Choosing moments to bound the energy of a C₂₂H₁₆ dication with four hexagons in the Hubbard model

The neutral parent is C₂₂H₁₆, with the SMILES c1ccc(-c2ccc3ccccc3c2-c2ccccc2)cc1. Its 22 carbons, numbered in that order, have one π orbital each, and the 25 bonds are 1–2–…–20, 21–22, 1–22, 4–21, 5–14, 8–13 and 15–20. The Hamiltonian is H = −t Σ hᵢⱼ + U Σ nᵢ↑nᵢ↓, where hᵢⱼ = Σσ (c†ᵢσ cⱼσ + h.c.) hops along a bond. Here t = 1 and U = 2, so energies are in units of t.

E₀ is the lowest energy of this finite lattice model with 20 π electrons. Which of nine families of constraints raise a lower bound on it most cheaply?

Bounds are rounded outwards (lower ones down, upper ones up). Unless stated otherwise, gaps and percentages come from the printed numbers.

The Hückel levels are ±2.483, ±2.107, ±2.054, ±1.666, ±1.414, ±1.233, ±1 (three times), ±0.811 and ±0.474, so 20 free electrons close a shell below a gap of 0.337, at a total of −29.54. With the interaction, the best determinant found gives E₀ ≤ −20.393, and a matrix-product state of bond dimension 200 gives E₀ ≤ −21.724. Their difference, 1.331, serves as the correlation energy.

A ground state makes the matrix ⟨A†B⟩ positive semidefinite for A, B in any list of operators, and has ⟨A†(Σnᵢ − 20)⟩ = 0, so the least ⟨H⟩ under these conditions is a lower bound. The first list has 1, cᵢσ, nᵢ, nᵢ↑nᵢ↓, cᵢ↑cᵢ↓, the spins Sᵢ and their adjoints. Averaging over spin rotations and the four permutations of the atoms that preserve H leaves 1145 unknown moments, and the bound is −29.536, which up to rounding is no better than dropping the interaction. No state has the optimal moments found. They make atom 2 empty, single and double with probabilities p₀ = 0.005, p₁ = 0.995 and p₂ = 0.000, for which Cauchy–Schwarz limits √(⟨h₁₂⟩² + ⟨h₂₃⟩²) to √(8p₁)(√p₀ + √p₂) = 0.20, yet they have √(1.274² + 1.395²) = 1.89.

At atom 4 the equations of motion are
  [c₄↑, H] = −c₃↑ − c₅↑ − c₂₁↑ + 2n₄↓c₄↑,
  [n₄↓c₄↑, H] = 2n₄↓c₄↑ − (n₄↓c₃↑ − S⁻₄c₃↓ + c†₃↓c₄↑c₄↓) − (n₄↓c₅↑ − S⁻₄c₅↓ + c†₅↓c₄↑c₄↓) − (n₄↓c₂₁↑ − S⁻₄c₂₁↓ + c†₂₁↓c₄↑c₄↓).
They suggest some of these nine candidates, each taken together with adjoints, spin-rotated images and i ↔ j:
- Hubbard operators: nᵢ↓cᵢ↑ on the 22 atoms
- bond hops: c†ᵢσ cⱼσ′ on the 25 bonds
- bond pairs: cᵢσ cⱼσ′ on the 25 bonds
- spin-dressed electrons: Sᶻᵢcⱼ↑ + S⁻ᵢcⱼ↓ on the 25 bonds
- pair-dressed holes: c†ⱼ↓cᵢ↑cᵢ↓ on the 25 bonds
- spin-3/2 operators: S⁺ᵢcⱼ↓ on the 25 bonds
- assisted hops: Σσ (nᵢ,−σ − ½)c†ᵢσ cⱼσ on the 25 bonds
- two-site density matrices: ρ ⪰ 0 on the 25 bonds
- three-site density matrices: ρ ⪰ 0 on the 34 connected triples

Each round tries every candidate left. The table gives the share of the remaining gap that it closes, and in brackets the moments that it adds. Of those that close at least 2% and a third of the round's largest share, the best per added moment is kept. A row ends when its family is kept, and too large means over 3500 moments. We stop after three rounds. Figures for sets whose bounds aren't printed use unrounded values.

candidate | round 1 | round 2 | round 3
Hubbard operators | 83% (473) | 77% (416)
bond hops | 69% (1690) | 58% (1652) | 3% (1652)
bond pairs | 28% (720) | 19% (682) | 0% (682)
spin-dressed electrons | 0% (1391) | 38% (1334) | too large
pair-dressed holes | 38% (1348) | 22% (1310) | too large
spin-3/2 operators | 0% (844) | 6% (806) | 0% (806)
assisted hops | too large | too large | too large
two-site density matrices | 28% (57)
three-site density matrices | 65% (1937) | 52% (1880) | 21% (1800)

round | added | moments | largest block | seconds for the kept set | E₀ ≥ | gap/correlation energy
1 | two-site density matrices | 1202 | 36 | 2.0 | −27.369 | 424%
2 | Hubbard operators | 1618 | 36 | 4.1 | −23.031 | 98%
3 | three-site density matrices | 3418 | 36 | 26 | −22.752 | 77%

The spin-dressed electrons work together with the two-site density matrices: they raise the bound by under 0.001 in round 1, but by 2.151 in round 2. Once the Hubbard operators are in, the gain from bond hops falls from 3.256 to 0.035. Leaving one family out of the final set multiplies its gap by 1.00 (two-site density matrices), 2.6 (Hubbard operators) and 1.27 (three-site density matrices).

Here are some uncertified moments of the optima found, beside the symmetry-averaged trial state's. Spin correlations are left out where the energy needn't fix them yet.

moment | round 1 | round 2 | round 3 | trial state
⟨n₁⟩ | 0.931 | 0.907 | 0.928 | 0.912
⟨n₂⟩ | 0.983 | 0.919 | 0.941 | 0.967
⟨n₃⟩ | 0.949 | 0.910 | 0.922 | 0.930
⟨n₄⟩ | 0.924 | 0.914 | 0.906 | 0.928
⟨n₅⟩ | 0.861 | 0.893 | 0.867 | 0.827
⟨n₆⟩ | 0.921 | 0.908 | 0.896 | 0.936
⟨n₇⟩ | 0.799 | 0.894 | 0.873 | 0.823
⟨n₁↑n₁↓⟩ | 0.045 | 0.106 | 0.126 | 0.143
⟨n₂↑n₂↓⟩ | 0.072 | 0.116 | 0.138 | 0.167
⟨n₃↑n₃↓⟩ | 0.055 | 0.102 | 0.113 | 0.149
⟨n₄↑n₄↓⟩ | 0.026 | 0.125 | 0.132 | 0.166
⟨n₅↑n₅↓⟩ | 0.025 | 0.110 | 0.111 | 0.123
⟨n₆↑n₆↓⟩ | 0.070 | 0.106 | 0.109 | 0.156
⟨n₇↑n₇↓⟩ | 0.029 | 0.095 | 0.098 | 0.109
⟨h₁₂⟩ | 1.300 | 1.193 | 1.216 | 1.195
⟨h₂₃⟩ | 1.344 | 1.246 | 1.254 | 1.331
⟨h₃₄⟩ | 1.120 | 1.077 | 1.070 | 1.040
⟨h₄₅⟩ | 0.979 | 0.857 | 0.911 | 0.963
⟨h₅₆⟩ | 1.205 | 1.083 | 1.087 | 1.164
⟨h₅,₁₄⟩ | 0.904 | 0.980 | 0.935 | 0.724
⟨h₆₇⟩ | 1.247 | 1.270 | 1.243 | 1.305
⟨S₁·S₂⟩ | – | – | −0.240 | −0.210
⟨S₂·S₃⟩ | – | – | −0.256 | −0.264
⟨S₃·S₄⟩ | – | – | −0.204 | −0.150
⟨S₄·S₅⟩ | – | – | −0.102 | −0.121
⟨S₅·S₆⟩ | – | – | −0.186 | −0.186
⟨S₅·S₁₄⟩ | – | – | −0.141 | −0.060

With the multipliers checked in interval arithmetic, the families kept give −22.752 ≤ E₀ ≤ −21.724.